Ising model on the kagome bilayer, with J₁, J₁′, J₂, J₃, J₄ and h

The infinite kagome bilayer consists of the integer points (x, y, z) with z = 0 or 1, and x and y not both even, with metric R² = x² + xy + y² + z². Each site has a spin σ = ±1, and H = Σ J σᵢσⱼ − Σ h σᵢ, counting each pair once, with couplings labelled by symmetry class.

class | R² | example | pairs per site
1 | 1 | (1,0,0) to (0,1,0), Δz = 0 | 2
1′ | 1 | (1,0,0) to (1,0,1), Δz = ±1 | 1/2
2 | 2 | (0,1,0) to (1,0,1) | 2
3 | 3 | (−1,0,0) to (0,1,0) | 2
4 | 4 | (−1,0,0) to (0,1,1), Δz = ±1 | 2

Bound the ground-state energy per site, E₀, for (J₁, J₁′, J₂, J₃, J₄, h) = (4, −1, −2, −1, 1, 1), (3, −3, −1, −1, −2, 1), (6, 1, 6, −4, 5, 49) and (4, 4, 4, 1, −3, 33).

With spatial averages M = ⟨σ⟩ and C = ⟨σᵢσⱼ⟩, the energy per site is E = 2J₁C₁ + (1/2)J₁′C₁′ + 2J₂C₂ + 2J₃C₃ + 2J₄C₄ − hM. An inequality that holds in every state of a small cluster can be averaged over all the cluster's symmetry images. That makes it a linear constraint on these moments in any configuration, periodic or not. Below, a, b, c, … are the values on a cluster's sites, in order, and brackets give the classes of their pairs. Each step adds a constraint that the last optimum violates, and minimizes E again. The steps were picked from a wider search, with the final certificate known.

For (4, −1, −2, −1, 1, 1), E = −M + 8C₁ − (1/2)C₁′ − 4C₂ − 2C₃ + 2C₄. Term by term, E ≥ −35/2 at the moments (M, C₁, C₁′, C₂, C₃, C₄) = (1, −1, 1, 1, 1, −1).
On the pair a (−1,0,0), b (0,1,1) [in class 4], L₁ = ⟨(1−a)(1−b)⟩ = 1 − 2M + C₄ ≥ 0. It was −2 at the last optimum; now linear programming gives E ≥ −33/2 at (0, −1, 1, 1, 1, −1).
On the equilateral triangle a (1,0,0), b (0,1,0), c (1,1,0) [all pairs in class 1], ⟨(a+b+c)²⟩ = 3 + 6C₁ ≥ 1, as the sum is odd, so L₂ = 1 + 3C₁ ≥ 0. It was −2; now E ≥ −67/6 at (0, −1/3, 1, 1, 1, −1).
On (1,0,0), (0,1,0), (1,1,1) [ab in class 1; ac, bc in 2], (a+b−c)² ≥ 1 gives L₃ = 1 + C₁ − 2C₂ ≥ 0. It was −4/3; now E ≥ −17/2 at (0, −1/3, 1, 1/3, 1, −1).
On (0,−1,0), (1,0,0), (1,0,1) [bc in 1′; ab in 3; ac in 4], (a−b+c)² ≥ 1 gives L₄ = 1 − C₁′ − C₃ + C₄ ≥ 0. It was −2; now E ≥ −15/2 at (0, −1/3, −1, 1/3, 1, −1).
The certificate is E + 15/2 = (1/2)L₁ + 2L₂ + 2L₃ + (1/2)L₄ + (3/2)(1 − C₃) + (1 + C₄), in which no term is negative. From above, a search of periodic cells suggests σ = −1 only where 2x − 2y + z ≡ 0, 3, 5 mod 6 (18-site cell). Per cell 24 of 36, 9 of 9, 12 of 36, 0 of 36 and 36 of 36 pairs are antiparallel, which matches the optimum, so E₀ = −15/2.
Relative to the ordering energy (a uniformly random configuration’s energy minus this one’s), 15/2, the gap went 133%, 120%, 49%, 13%, 0, and dropping one constraint reopens it to 13% (L₁), 53% (L₂), 36% (L₃) or 13% (L₄). For general couplings the multipliers are h/2 on L₁, (2J₁ + J₂)/3 on L₂, −J₂ on L₃, −J₁′/2 on L₄, (J₁′ − 4J₃)/2 on (1 − C₃) and (J₁′ + 4J₄ − h)/2 on (1 + C₄). Varying J₁′ alone, the proof holds for −3 ≤ J₁′ ≤ 0. Below −3 the structure is beaten by σ = −1 only where x − y + z ≡ 0 mod 3 (18-site cell), with moments (1/3, −1/3, −1/3, 1/3, 1, −1/3).

For (3, −3, −1, −1, −2, 1), E = −M + 6C₁ − (3/2)C₁′ − 2C₂ − 2C₃ − 4C₄. With L₁ to L₄, E ≥ −67/6 at (1, −1/3, 1, 1/3, 1, 1).
On (1,0,0), (0,1,0) [in class 1], L₅ = ⟨(1−a)(1−b)⟩ = 1 − 2M + C₁ ≥ 0. It was −4/3; now E ≥ −21/2 at (1/3, −1/3, 1, 1/3, 1, 1).
On (−1,1,0), (0,1,0), (1,0,1) [ab in 1; bc in 2; ac in 4], (a+b−c)² ≥ 1 gives L₆ = 1 + C₁ − C₂ − C₄ ≥ 0. It was −2/3; now E ≥ −55/6 at (1/3, −1/3, 1, −1/3, 1, 1).
The certificate is E + 55/6 = (7/6)L₂ + (1/2)L₅ + 2L₆ + (3/2)(1 − C₁′) + 2(1 − C₃) + 2(1 − C₄). Take σ = −1 only where x − y ≡ 0 mod 3 (18-site cell). Per cell 24 of 36, 0 of 9, 24 of 36, 0 of 36 and 0 of 36 pairs are antiparallel, which matches the optimum, so E₀ = −55/6.
Relative to the ordering energy, 55/6, the gap went 22%, 15%, 0, and dropping one constraint reopens it to 25% (L₂), 7.3% (L₅) or 15% (L₆). As C₂ = −1/3 + (1/3)L₂ − L₆ + (1 − C₄), any configuration within ε of E₀ has −1/3 − (1/2)ε ≤ C₂ ≤ −1/3 + (1/2)ε.

For (6, 1, 6, −4, 5, 49), E = −49M + 12C₁ + (1/2)C₁′ + 12C₂ − 8C₃ + 10C₄. With L₁ to L₆, E ≥ −95/2 at (1, 1, −1, −1, 1, 1).
On (0,1,0), (1,0,1) [in class 2], L₇ = ⟨(1−a)(1−b)⟩ = 1 − 2M + C₂ ≥ 0. It was −2; now E ≥ −217/6 at (1/3, −1/3, −1, −1/3, 1, −1/3).
On (1,0,0), (1,0,1) [in class 1′], L₈ = ⟨(1−a)(1−b)⟩ = 1 − 2M + C₁′ ≥ 0. It was −2/3; now E ≥ −215/6 at (1/3, −1/3, −1/3, −1/3, 1, −1/3).
On the square a (1,0,0), b (0,1,0), c (1,0,1), d (0,1,1) [ab, cd in 1; ac, bd in 1′; ad, bc in 2], ⟨(a+b+c+d−1)²⟩ = 5 − 8M + 4C₁ + 4C₁′ + 4C₂ ≥ 1, so L₉ = 1 − 2M + C₁ + C₁′ + C₂ ≥ 0. It was −2/3; now E ≥ −65/2 at (1/2, 0, 0, 0, 1, 0).
On a (1,0,0), b (0,1,0), c (1,1,0), d (1,0,1), e (0,1,1) [ab, ac, bc, de in 1; ad, be in 1′; ae, bd, cd, ce in 2], ⟨(a+b+c+d+e−2)²⟩ = 9 − 20M + 8C₁ + 4C₁′ + 8C₂ ≥ 1, so L₁₀ = 2 − 5M + 2C₁ + C₁′ + 2C₂ ≥ 0. It was −1/2; now E ≥ −61/2 at (3/5, 1/5, 1/5, 1/5, 1, 1/5).
On a (1,0,0), b (0,1,0), c (1,1,0), d (1,0,1), e (0,1,1), f (1,1,1) [ab, ac, bc, de, df, ef in 1; ad, be, cf in 1′; ae, af, bd, bf, cd, ce in 2], ⟨(a+b+c+d+e+f−3)²⟩ = 15 − 36M + 12C₁ + 6C₁′ + 12C₂ ≥ 1, so L₁₁ = 7 − 18M + 6C₁ + 3C₁′ + 6C₂ ≥ 0. It was −4/5; now E ≥ −175/6 at (2/3, 1/3, 1/3, 1/3, 1, 1/3).
The certificate is E + 175/6 = (11/2)L₁ + (9/2)L₄ + 2L₅ + 2L₇ + (5/3)L₁₁ + (7/2)(1 − C₃). Take σ = −1 only where 2x − 2y + z ≡ 0 mod 6 (18-site cell). Per cell 12 of 36, 3 of 9, 12 of 36, 0 of 36 and 12 of 36 pairs are antiparallel, which matches the optimum, so E₀ = −175/6.
Relative to the ordering energy, 175/6, the gap went 63%, 24%, 23%, 11%, 4.6%, 0, and dropping one constraint reopens it to 9.1% (L₁), 21% (L₄), 2.3% (L₅), 4.6% (L₇) or 4.6% (L₁₁). The simpler choice of σ = −1 only where x ≡ 0 mod 2 (6-site cell) has moments (1/3, −1/3, 1, −1/3, −1/3, −1/3), so the certificate's nonzero term is 1 − C₃ = 4/3, and it lies (7/2)·(4/3) = 14/3 above the lower bound.

For (4, 4, 4, 1, −3, 33), E = −33M + 8C₁ + 2C₁′ + 8C₂ + 2C₃ − 6C₄. With L₁ to L₁₁, E ≥ −24 at (2/3, 1/3, 1/3, 1/3, −1, 1).
On (−1,0,0), (0,1,0), (1,−1,1) [ab in 3; ac, bc in 4], (a+b−c)² ≥ 1 gives L₁₂ = 1 + C₃ − 2C₄ ≥ 0. It was −2; now E ≥ −20 at (2/3, 1/3, 1/3, 1/3, 1, 1).
On the sites of L₄, (b+c−a)² ≥ 1 gives L₁₃ = 1 + C₁′ − C₃ − C₄ ≥ 0. It was −2/3; now E ≥ −176/9 at (2/3, 1/3, 1/3, 1/3, 5/9, 7/9).
The certificate is E + 176/9 = (43/6)L₅ + (43/6)L₇ + (11/12)L₈ + (5/36)L₁₁ + (8/3)L₁₂ + (2/3)L₁₃. Take σ = −1 only where x − y + 3z ≡ 1 mod 6 (18-site cell). Per cell 12 of 36, 3 of 9, 12 of 36, 8 of 36 and 4 of 36 pairs are antiparallel, which matches the optimum, so E₀ = −176/9.
Relative to the ordering energy, 176/9, the gap went 23%, 2.3%, 0, and dropping one constraint reopens it to 9.9% (L₅), 24% (L₇), 3.1% (L₈), 0.57% (L₁₁), 23% (L₁₂) or 2.3% (L₁₃). For general couplings the multipliers are (3h − 3J₁′ − 12J₂ − 8J₃ − 4J₄)/6 on L₅, (3h − 12J₁ − 3J₁′ − 8J₃ − 4J₄)/6 on L₇, (3J₁′ + 8J₃ + 4J₄ + 3h − 12J₁ − 12J₂)/12 on L₈, (12J₁ + 3J₁′ + 12J₂ + 8J₃ + 4J₄ − 3h)/36 on L₁₁, (2J₃ − 2J₄)/3 on L₁₂ and (−4J₃ − 2J₄)/3 on L₁₃. Varying h alone, the proof holds for 88/3 ≤ h ≤ 104/3. Below 88/3 the structure is beaten by σ = −1 only where x − y ≡ 0 mod 3 (18-site cell), with moments (1/3, −1/3, 1, −1/3, 1, 1). Above 104/3 it is beaten by σ = +1 everywhere, with moments (1, 1, 1, 1, 1, 1).

The searches whose results were kept took 0.6 s.